A ring of 24 squares around 1/10 of a flux quantum

· · · · · A ·
B C D E F G H
I J K ○ ○ L ·
M N ○ ○ O P ·
Q R S T U V ·
W · · · · · ·
X · · · · · ·

A flux f = 1/10 threads the hole ○, and the lettered unit squares are field-free, with Neumann walls. Bound the lowest eigenvalue λ₁ of the continuum magnetic Laplacian.

Bounds, including those on the difference between two levels, are rounded outwards (lower ones down, upper ones up). Gaps and that difference come from the printed bounds.

For an upper bound, let ψ have constant modulus, and let its phase change only across the strips from the hole to the outside: E, F, L, S and T of length 1; DK, MN, OP and OU of length 2; IJK of length 3. They cross at right angles in K and O, and add like resistors, to Σ1/length = 22/3, so λ₁ ≤ (π/5)²/(24×22/3) ≤ 0.00225.

From below, split ψ into its means on the squares and a remainder, which costs at least π². That gives 1/λ₁ ≤ 1/a + 1/π², where a is the lowest level of the squares' graph Laplacian, with the phase π/5 on RS. Less 0.00147, that matrix has these Gaussian pivots:

square | neighbours | diagonal | pivot
A | G | 0.99853 | 0.999
B | C I | 1.99853 | 1.999
C | B D J | 2.99853 | 2.498
D | C E K | 2.99853 | 2.598
E | D F | 1.99853 | 1.614
F | E G | 1.99853 | 1.379
G | A F H L | 3.99853 | 2.272
H | G | 0.99853 | 0.558
I | B J M | 2.99853 | 2.376
J | C I K N | 3.99853 | 2.861
K | D J | 1.99853 | 0.885
L | G P | 1.99853 | 1.177
M | I N Q | 2.99853 | 2.389
N | J M R | 2.99853 | 1.674
O | P U | 1.99853 | 1.999
P | L O V | 2.99853 | 1.637
Q | M R W | 2.99853 | 2.392
R | N Q S | 2.99853 | 1.652
S | R T | 1.99853 | 1.393
T | S U | 1.99853 | 1.281
U | O T V | 2.99853 | 1.543
V | P U | 1.99853 | 0.239
W | Q X | 1.99853 | 1.002
X | W | 0.99853 | 7.6×10⁻⁵

All 24 are positive, so a > 0.00147 and λ₁ ≥ 0.00146. On Crouzeix–Raviart triangles of diameter h:

h | edges | Liu's bound | linear Ritz | gap/Ritz | time
1 | 163 | 0.00159 | 0.00192 | 17% | 10 ms
1/2 | 614 | 0.00167 | 0.00181 | 7.7% | 30 ms
1/4 | 2380 | 0.001705 | 0.001758 | 3.0% | 50 ms
1/8 | 9368 | 0.001720 | 0.001742 | 1.3% | 0.3 s

Given Liu's bound on a higher level, Lehmann–Goerisch with quartic elements encloses two.

f | graph bound | given | λ₁ | λ₂ | strips' bound
1/10 | 0.00146 | λ₃ ≥ 0.231 | 0.001730 to 0.001731 | 0.1126 to 0.1128 | π²/4400 ≤ 0.00225
1/5 | 0.00582 | λ₃ ≥ 0.243 | 0.006857 to 0.006858 | 0.09826 to 0.09827 | π²/1100 ≤ 0.00898
3/10 | 0.0127 | λ₃ ≥ 0.257 | 0.01513 to 0.01514 | 0.08058 to 0.08060 | 9π²/4400 ≤ 0.0202
2/5 | 0.0217 | λ₃ ≥ 0.267 | 0.02573 to 0.02574 | 0.06347 to 0.06348 | π²/275 ≤ 0.0359
9/20 | 0.0260 | λ₃ ≥ 0.269 | 0.03085 to 0.03086 | 0.05663 to 0.05664 | 81π²/17600 ≤ 0.0455
1/2 | 0.0281 | λ₃ ≥ 0.27 | 0.03335 to 0.03336 | 0.05355 to 0.05356 | π²/176 ≤ 0.0561

At f = 1/2 they avoid crossing by 0.0201 to 0.0203, and the lower quartic state has these probabilities, in percent and uncertified:

  ·   ·   ·   ·   · 0.9   ·
7.2 6.7 5.5 3.6 1.7 0.7 0.6
7.2 6.8 6.2   ○   ○ 0.1   ·
7.3 6.7   ○   ○ 0.4 0.1   ·
7.5 6.3 4.2 2.1 0.8 0.4   ·
8.2   ·   ·   ·   ·   ·   ·
8.8   ·   ·   ·   ·   ·   ·